Bounds on the spin states of a square-planar d⁶ complex

The cluster has seven orbitals and 10 electrons, with model parameters in eV:
- ion A: orbitals xz, yz, xy, z² and x²−y² at ε = −37.2, with x²−y² raised by 2; U = 8, J = 0.8
- ligand L: orbitals z² and x²−y² at ε = 0; no interaction
Each atom has Σ εᵢnᵢ + U Σ nᵢ↑nᵢ↓, plus Kanamori's (U − 5J/2)nᵢnⱼ − 2J Sᵢ·Sⱼ + J(c†ᵢ↑c†ᵢ↓cⱼ↓cⱼ↑ + h.c.) for each pair of its orbitals. The hopping −t Σσ (c†ᵢσ cⱼσ + h.c.) has t = 1 for A(z²)–L(z²); t = 1.7 for A(x²−y²)–L(x²−y²). Ligand orbitals are named after the d orbitals whose symmetry they share.

E(S) is this finite model's lowest energy with total spin S, measured from −131.6 eV, the rounded minimum without hopping. Which spin is lowest, and how much of the Hilbert space does a proof need?

Bounds are rounded outwards (lower ones down, upper ones up, after a tiny safety margin that can shift even round values). Unless stated otherwise, differences and percentages come from the printed numbers, and those marked ≤ are rounded up.

Write n(s) for an atom with n electrons and spin s. The atomic multiplets used below are
- A: 6(2) at −131.6; 6(1) at −129.853; 6(0) at −128.253 and −125.498; 7(3/2) at −129.6 and −127.6; 7(1/2) at −128.724 and −127.2; 8(1) at −122 and −120; 8(0) at −121.978, −120.4 and −118.4
- L: 0 for any filling

Sort the states of spin S into classes by the multiplet on each atom. If a state's parts have lengths xₖ, then ⟨H⟩ ≥ Σ fₖxₖ² − 2Σ τₖₗxₖxₗ, where fₖ is class k's atomic energy and τₖₗ, for l < k, is the norm of the hopping between two classes. So this comparison matrix's lowest eigenvalue bounds E(S) from below. H also conserves the parity of the electron count in each of {A(z²), L(z²)}, {A(x²−y²), L(x²−y²)}, A(xz), A(yz) and A(xy), so each parity sector can have its own matrix, and E(S) is at least the least of their bounds. Numerically a lowest state lies in (even, even, even, even, even) for S = 0, (odd, even, odd, even, even) for S = 1 and (odd, odd, odd, even, odd) for S = 2. There the matrix has 18 classes for S = 0, 13 classes for S = 1 and four classes for S = 2, of which the table lists the main ones.

class | A L | f | τ to earlier rows, S = 0 | τ to earlier rows, S = 1 | τ to earlier rows, S = 2 | x² at the bound, S = 2 | true weight
1 | 6(2) 4(0) | 0 | no such state | no such state | – | 0.782 | 0.782
2 | 6(1) 4(0) | 1.747 | no such state | – | no such state | – | –
3 | 7(3/2) 3(1/2) | 2 | no such state | 1.92 to 2 | 1.00 to 1 | 0.113 | 0.113
4 | 7(1/2) 3(1/2) | 2.876 | – | 0.991 to 2 | no such state | – | –
5 | 6(0) 4(0) | 3.347 | 1.21 to 4 | no such state | no such state | – | –
6 | 7(3/2) 3(1/2) | 4 | no such state | no such state | 1.70 to 1 | 0.100 | 0.100
7 | 7(1/2) 3(1/2) | 4.4 | 2.35 to 5 | 1.35 to 2 | no such state | – | –
8 | 6(0) 4(0) | 6.102 | 0.725 to 4 | no such state | no such state | – | –
9 | 8(1) 2(0) | 9.6 | no such state | 0.816 to 3, 1.17 to 4, 0.577 to 7 | no such state | – | –
10 | 8(1) 2(1) | 9.6 | 2.03 to 4, 1.06 to 7 | 0.577 to 3, 1.66 to 4, 0.816 to 7 | no such state | – | –
11 | 8(0) 2(0) | 9.622 | 1.40 to 4 | no such state | no such state | – | –
12 | 8(0) 2(0) | 11.2 | 1.17 to 4, 0.612 to 7 | no such state | no such state | – | –
13 | 8(1) 2(0) | 11.6 | no such state | 1.96 to 3, 0.131 to 4, 1.39 to 7 | no such state | – | –
14 | 8(0) 2(0) | 13.2 | 0.161 to 4, 2.40 to 7 | no such state | no such state | – | –
the rest | … | … | … | … | … | 0.005 | 0.005

With their entries unrounded, the whole matrices' lowest eigenvalues are at least 0.3092, −0.8494 and −0.9869. Next, keep all states below a cut in f. Alone they give an upper bound. Keeping their coupling to the rest, whose own block is replaced by floors from its comparison matrix, gives a lower bound. For S = 2 the cuts keep 4, 17, 25, 29 and 35 of 35 states. The last row is a verified diagonalization, and the others took 0.6 s in all.

method | E(0) | E(1) | E(2)
classes by charge alone | ≥ −0.386 | ≥ −1.164 | ≥ −1.315
classes by multiplet | ≥ −0.171 | ≥ −1.514 | ≥ −1.033
classes by multiplet and parity | ≥ 0.309 | ≥ −0.850 | ≥ −0.987
cut at 1 eV | ≥ 0.309 | ≥ −0.850 | [−0.987, 0.001]
cut at 3 eV | [0.309, 2.876] | [−0.850, −0.221] | [−0.987, −0.414]
cut at 6 eV | [0.309, 0.970] | [−0.850, −0.435] | [−0.987, −0.927]
cut at 10 eV | [0.324, 0.575] | [−0.777, −0.571] | [−0.987, −0.927]
cut at 16 eV | [0.344, 0.387] | [−0.777, −0.769] | [−0.987, −0.986]
all states | [0.3573, 0.3574] | [−0.7764, −0.7763] | [−0.9869, −0.9868]

For S = 2 the multiplet bound in the sector shown is tight to 10⁻⁶ eV before rounding. Finer classes needn't help: for S = 1, splitting the charge classes by multiplet lowers the bound. The ground state is a quintet, and the triplet is 210.4 to 210.6 meV higher. Given its upper bound, the rows down to classes by multiplet and parity already exclude the other spins shown.

With every hopping scaled, the bound by multiplet and parity and a numerical eigenvector give these brackets.

factor | E(0) | E(1) | E(2) | width/|E(2)|
0.25 | [2.6164, 2.6176] | [1.3103, 1.3119] | [−0.07497, −0.07496] | ≤0.02%
0.5 | [1.9906, 1.9993] | [0.671, 0.684] | [−0.28508, −0.28507] | ≤0.01%
1.5 | [−1.662, −1.539] | [−2.599, −2.413] | [−1.90736, −1.90735] | ≤0.01%
2 | [−3.818, −3.592] | [−4.504, −4.170] | [−2.94801, −2.94800] | ≤0.01%